Onsager's lower bound for the roentgenium atom

The roentgenium atom has 111 electrons and a fixed nucleus, with H = Σᵢ(−½∇ᵢ² − 111/rᵢ) + W (continuum, nonrelativistic, atomic units), where W sums 1/rᵢⱼ over 6105 pairs. Bound its lowest energy E by replacing W with a one-electron potential.

Bounds are rounded outwards (lower ones down, upper ones up). Gaps and percentages come from the printed numbers.

The Hartree–Fock determinant [Rn] 5f¹⁴ 6d¹⁰ 7s ²S gives E ≤ −40076. Its repulsion, 14883, is a spherical Hartree energy of 15470 less X = 587 for exchange and self-interaction. Dropping W leaves hydrogenic shells with 2, 8, 18, 32, 50 and 1 electrons, so E ≥ −111²(2/2 + 8/8 + 18/18 + 32/32 + 50/50 + 1/72) ≥ −61777.

Smear each electron into a unit cloud ∝ exp(−|x − xᵢ|²/s²). By Newton's theorem two clouds repel by at most 1/rᵢⱼ, and the 111 clouds minus any screening charge σ have positive Coulomb energy, a square that we drop. If σ is a sum of Gaussians with charges q and radii a,

W ≥ Σᵢu(rᵢ) − D,  u(r) = Σq erf(r/√(a² + s²))/r − 1/(√(2π)s),  D = ΣΣqq′/√(π(a² + a′²)).

The electrons are now independent, so E is at least the sum of the 111 lowest levels of −½∇² − 111/r + u, less D. One Gaussian, with q = 82.2, a = 0.2 and s = 0.05, makes u = 82.2 erf(r/√0.0425)/r − 1/(0.05√(2π)) and D = 82.2²/(0.2√(2π)) ≤ 13477.95. Sturm counts bound the levels from below, per electron: 1s² −5719.43, 2s² −1109.86, 2p⁶ −1106.58, 3s² −295.95, 3p⁶ −289.78, 3d¹⁰ −276.79, 4s² −86.22, 4p⁶ −80.28, 4d¹⁰ −67.46, 4f¹⁴ −45.24, 5s² −44.08, 5p⁶ −41.64, 5d¹⁰ −36.85, 5f¹⁴ −30.01, 6s² −29.31, 6p⁶ −28.13, 6d¹⁰ −25.82, 5g −24.65, so E ≥ −28995.51 − 13477.95 ≥ −42474.

Mean radii run from 0.014 to 4.1, so let each electron take, at each r, the allowed s that makes u largest. Each row refits the parameters (the first four rows start from the later ones), and its gap is measured from −40076.

Gaussians in σ | total charge | allowed widths | E ≥ | gap | gap/X | seconds
1 | 82.2 | 0.05 | −42474 | 2398 | 4.09 | 0.8
6 | 109.97 | 0.039 | −41428 | 1352 | 2.30 | 0.9
5 | 110 | 0.023, 0.089 | −40923 | 847 | 1.44 | 2
6 | 110.7 | 0.018, 0.048, 0.16 | −40784 | 708 | 1.21 | 1
1 | 81 | all | −42046 | 1970 | 3.36 | 0.8
2 | 98.8 | all | −40874 | 798 | 1.36 | 0.7
3 | 105.8 | all | −40684 | 608 | 1.04 | 2
4 | 108.1 | all | −40657 | 581 | 0.990 | 3
5 | 110.3 | all | −40650 | 574 | 0.978 | 3
6 | 110.6 | all | −40649 | 573 | 0.976 | 3

Of the first row's gap, more Gaussians alone remove 44%, free widths alone 18%, and both 76%.

With the single width 0.039, (q, a) = (0.67, 0.033), (4.4, 0.048), (12, 0.076), (33.9, 0.18), (39.6, 0.51), (19.4, 1.4) gives D ≤ 14682.68 and, per electron, the lower bounds 1s² −5610.78, 2s² −1035.11, 2p⁶ −1022.77, 3s² −279.91, 3p⁶ −268.83, 3d¹⁰ −243.77, 4s² −84.06, 4p⁶ −77.96, 4d¹⁰ −65.16, 4f¹⁴ −45.77, 5s² −27.27, 5p⁶ −24.54, 5d¹⁰ −19.24, 6s² −12.61, 5f¹⁴ −12.37, 6p⁶ −11.74, 6d⁹ −10.41, 7s² −10.41, so E ≥ −26744.69 − 14682.68 ≥ −41428.

The last row's (q, a) = (1.4, 0.012), (5.2, 0.034), (13.1, 0.081), (31.9, 0.19), (38.3, 0.5), (20.7, 1.3) gives D ≤ 15366.60 (the unrounded sum of self-energies near 65.2, 317, 845, 2137, 1170, 131 and cross terms near 228, 253, 265, 121, 25.2, 875, 970, 448, 93.4, 2283, 1118, 235, 2577, 567, 642). At a few radii, with one term for each Gaussian and the smeared electron's self-energy last, adding the terms as rounded:

r | best s | u(r) | screened charge 111 − ru
0.01 | 0.0097 | 90 + 162 + 180 + 189 + 86 + 18 − 41 = 684 | 104.2
0.03 | 0.015 | 45 + 129 + 172 + 187 + 86 + 18 − 27 = 610 | 92.7
0.1 | 0.033 | 14.0 + 51.9 + 117.1 + 171.2 + 85.1 + 17.9 − 12.1 = 445.1 | 66.5
0.3 | 0.081 | 4.7 + 17.3 + 43.7 + 102.1 + 76.3 + 17.6 − 4.9 = 256.8 | 34.0
1 | 0.29 | 1.40 + 5.20 + 13.10 + 31.90 + 37.75 + 14.73 − 1.38 = 102.70 | 8.3
3 | 1.1 | 0.47 + 1.73 + 4.37 + 10.63 + 12.76 + 6.81 − 0.36 = 36.41 | 1.8
10 | 4.1 | 0.140 + 0.520 + 1.309 + 3.188 + 3.828 + 2.068 − 0.097 = 10.956 | 1.4

Its lowest levels, beside those of the bare nucleus:

subshell | electrons | −111²/2n² | level ≥ | running sum
1s | 2 | −6161 | −5490.52 | −10981.04
2s | 2 | −1540 | −996.37 | −12973.78
2p | 6 | −1540 | −972.37 | −18808.00
3s | 2 | −685 | −270.06 | −19348.12
3p | 6 | −685 | −257.29 | −20891.86
3d | 10 | −685 | −232.75 | −23219.36
4s | 2 | −385 | −76.83 | −23373.02
4p | 6 | −385 | −70.42 | −23795.54
4d | 10 | −385 | −58.16 | −24377.14
4f | 14 | −385 | −40.81 | −24948.48
5s | 2 | −246 | −19.09 | −24986.66
5p | 6 | −246 | −16.24 | −25084.10
5d | 10 | −246 | −10.99 | −25194.00
5f | 14 | −246 | −4.20 | −25252.80
6s | 2 | −171 | −3.30 | −25259.40
6p | 6 | −171 | −2.32 | −25273.32
6d | 10 | −171 | −0.78 | −25281.12
7s | 1 | −126 | −0.40 | −25281.52

So E ≥ −25281.52 − 15366.60 ≥ −40649, and the gap of 573 is 1.4% of the upper bound's size and 3.9% of the repulsion. Deleting each Gaussian in turn, without refitting, costs 69, 440, 1479, 3884, 1882 and 162.

Evaluating each step in the determinant splits the gap (uncertified):

source | first row | last row
smearing | 860 | 248
square: clouds about their mean | 526 | 319
square: that mean minus σ | 846 | 2
the rest: orbital relaxation, mesh and rounding | 166 | 4

The hole energy, u minus the potential of σ, stands in for exchange. Per electron:

orbital | ⟨r⟩ | s there | exchange | hole energy | ratio
1s | 0.014 | 0.011 | −39.3 | −59.9 | 1.5
2s | 0.057 | 0.023 | −16.7 | −29.0 | 1.7
2p | 0.048 | 0.020 | −16.7 | −32.0 | 1.9
3s | 0.14 | 0.043 | −8.89 | −16.0 | 1.8
3p | 0.13 | 0.040 | −8.77 | −16.9 | 1.9
3d | 0.11 | 0.036 | −8.66 | −17.9 | 2.1
4s | 0.29 | 0.078 | −4.90 | −8.97 | 1.8
4p | 0.28 | 0.076 | −4.75 | −9.16 | 1.9
4d | 0.27 | 0.073 | −4.50 | −9.32 | 2.1
4f | 0.25 | 0.068 | −4.16 | −9.47 | 2.3
5s | 0.56 | 0.15 | −2.59 | −4.78 | 1.8
5p | 0.57 | 0.15 | −2.44 | −4.71 | 1.9
5d | 0.61 | 0.16 | −2.14 | −4.47 | 2.1
5f | 0.70 | 0.19 | −1.60 | −3.87 | 2.4
6s | 1.2 | 0.36 | −0.998 | −2.03 | 2.0
6p | 1.3 | 0.40 | −0.867 | −1.84 | 2.1
6d | 1.7 | 0.54 | −0.557 | −1.34 | 2.4
7s | 4.1 | 1.6 | −0.151 | −0.423 | 2.8

Summed over the determinant's electrons, hole energies overshoot exchange by 41, 116, 155, 157, 73, 16 and 0.27 in shells n = 1, 2, 3, 4, 5, 6 and 7. The Thomas–Fermi energy −0.768745 × 111^(7/3) = −45520 is provably too low, and with Scott's term 111²/2 it becomes −39360, which is provably too high. The gap is 2851 times the 7s orbital's binding energy, 0.201, far too coarse for ionization energies.